Is there a gap in a qutrit chain with the moves 01 ↔ 10, 11 ↔ 20 and 12 ↔ 21?

Each site of an infinite chain has the states |0⟩, |1⟩, |2⟩, and H = Σhᵢ, where hᵢ acts on 2 consecutive sites as P₁ + P₂ + P₃ + 2P₄, with orthogonal projectors on
P₁: 2|01⟩ + 3|10⟩
P₂: 2|11⟩ − |20⟩
P₃: |12⟩ − |21⟩
P₄: the span of |02⟩, |22⟩
Bound Δ, the infimum of the positive spectrum over all finite defects and domain walls between zero-energy states.

All bounds are rounded outwards (lower ones down, upper ones up). The percentage width comes from the printed bounds, as does the percentage after “at least”, which is rounded down.

The moves conserve the count N(1) + 2N(2). Up to period 3, the repeating pattern on which no term acts is 0.

Upper bounds. H maps a finite defect in such patterns only to other shapes and positions of it, and any positive level among these is at least Δ (z is the Bloch phase per step, tried at ±1). A search of hundreds of defects for low levels gave this example:
- …000 1 000… only hops, in steps of 1. On it 13H = 13 + 6z + 6z⁻¹. At z = −1 this is 1/13.

On 3 sites, h₁+h₂ splits the strings on which it acts into connected classes:
001 010 100: [[4,6,0], [6,13,6], [0,6,9]]/13, eigenvalues 0, 7/13, 19/13
002: 2
011 020 101 110 200: [[72,−26,30,0,0], [−26,143,0,0,0], [30,0,65,30,0], [0,0,30,97,−26], [0,0,0,−26,13]]/65, characteristic polynomial 4225x⁵ − 25350x⁴ + 53180x³ − 45410x² + 13427x − 648, eigenvalues 0.0594, 0.474, 1.23, 1.88, …
012 021 102: [[21,−13,12], [−13,65,0], [12,0,70]]/26, characteristic polynomial 13x³ − 78x² + 136x − 55, eigenvalues 0.577, 2.57, 2.85
022 (and 1 more with this spectrum): 4
111 120 201 210: [[208,−52,−52,0], [−52,91,0,−65], [−52,0,66,60], [0,−65,60,155]]/130, characteristic polynomial 325x⁴ − 1300x³ + 1577x² − 554x + 50, eigenvalues 0.139, 0.362, 1.64, 1.86
112 121 202 211 220: [[13,−5,−4,0,0], [−5,10,0,−5,0], [−4,0,22,0,0], [0,−5,0,13,−4], [0,0,0,−4,22]]/10, characteristic polynomial (10x² − 35x + 27)(10x³ − 45x² + 57x − 16), eigenvalues 0.391, (35 − √145)/20, 1.70, (35 + √145)/20, …
122 212 221: [[5,−1,0], [−1,2,−1], [0,−1,5]]/2, characteristic polynomial (2x − 5)(2x² − 7x + 4), eigenvalues (7 − √17)/4, 5/2, (7 + √17)/4

A short certificate, checked exactly, is M = 0.14{h₁,h₂} + 0.86{h₂,h₃} + {h₁,h₃} + ΣᵢΣ_P aᵢ(P) g(P) Pᵢ ≥ 0, where h = Σg(P) P:
projector | g | a₁, a₂, a₃ | g − Σa
P₁ | 1 | 0.07, 0.45, 0.41 | 0.07
P₂ | 1 | 0.08, 0.25, 0.6 | 0.07
P₃ | 1 | 0.1, 0, 0.83 | 0.07
P₄ | 2 | 0.2, 1.6, 0.13 | 0.07
The anticommutators have total weight 1 at each distance up to 2, as in H², and farther terms commute and have products ≥ 0. So the translates of M add up to at most H² − 0.07H, and Δ ≥ 0.07.

Lower bounds. Let εₘ be the least nonzero level of m consecutive terms with open ends. Terms more than 1 apart commute, so their products are ≥ 0, and ‖h‖ ≤ 2. Squaring the block and adding its translates, as Knabe did, then gives Δ ≥ (mεₘ − 2)/(m − 1), which no length below makes positive. More flexibly, a semidefinite program makes Σᵢⱼhᵢhⱼ/(m − |i − j|) − γΣhᵢ/m + Y⊗1 − 1⊗Y ≥ 0 on the block, where Y acts on the excited states of m − 1 terms, within each class of strings that they connect. Over all translates Y cancels and only distant products are missing, so H² ≥ γH and Δ ≥ γ.
m | largest matrix | εₘ ≥ | in the class of | unknowns in Y | γ | seconds
2 | 5 | 0.0593 | 011 | 5 | fails (≈ −0.84) | 0.02
3 | 12 | 0.0693 | 0011 | 58 | 0.0769230 | 0.05
4 | 30 | 0.0714 | 00011 | – | not run | 0.02
5 | 76 | 0.0720 | 000011 | – | not run | 0.04
6 | 196 | 0.0722 | 0000011 | – | not run | 0.2

What mattered at m = 3. Each version of that inequality is limited by a worst block state (uncertified), whose products at distance 0, 1, … add up to about the best γ, in units of its energy. With Y = 0 it has 43, 53, 4% of its energy on successive terms, whereas Y forces equal shares.
version | % of its energy in the leading parts of h | products by distance | γ
Y = 0 | P₁: 63, P₂: 36, P₄: 1 | 1.010, −1.425, 0.064 | none
no products beyond distance 1 | P₂: 48, P₄: 25, P₃: 15, P₁: 12 | 1.246, −1.405 | none
full | P₁: 100 | 1.0000, −0.9231, ≈0 | 0.0769230

So 0.0769230 ≤ Δ ≤ 1/13, a width of under 0.001% of the upper bound. The level ε₆ ≤ 0.0723, with 40, 52, 7, 1, <1, ≈0% of its energy on successive terms, lies at least 6.0% below Δ: the ends put it inside the bulk gap.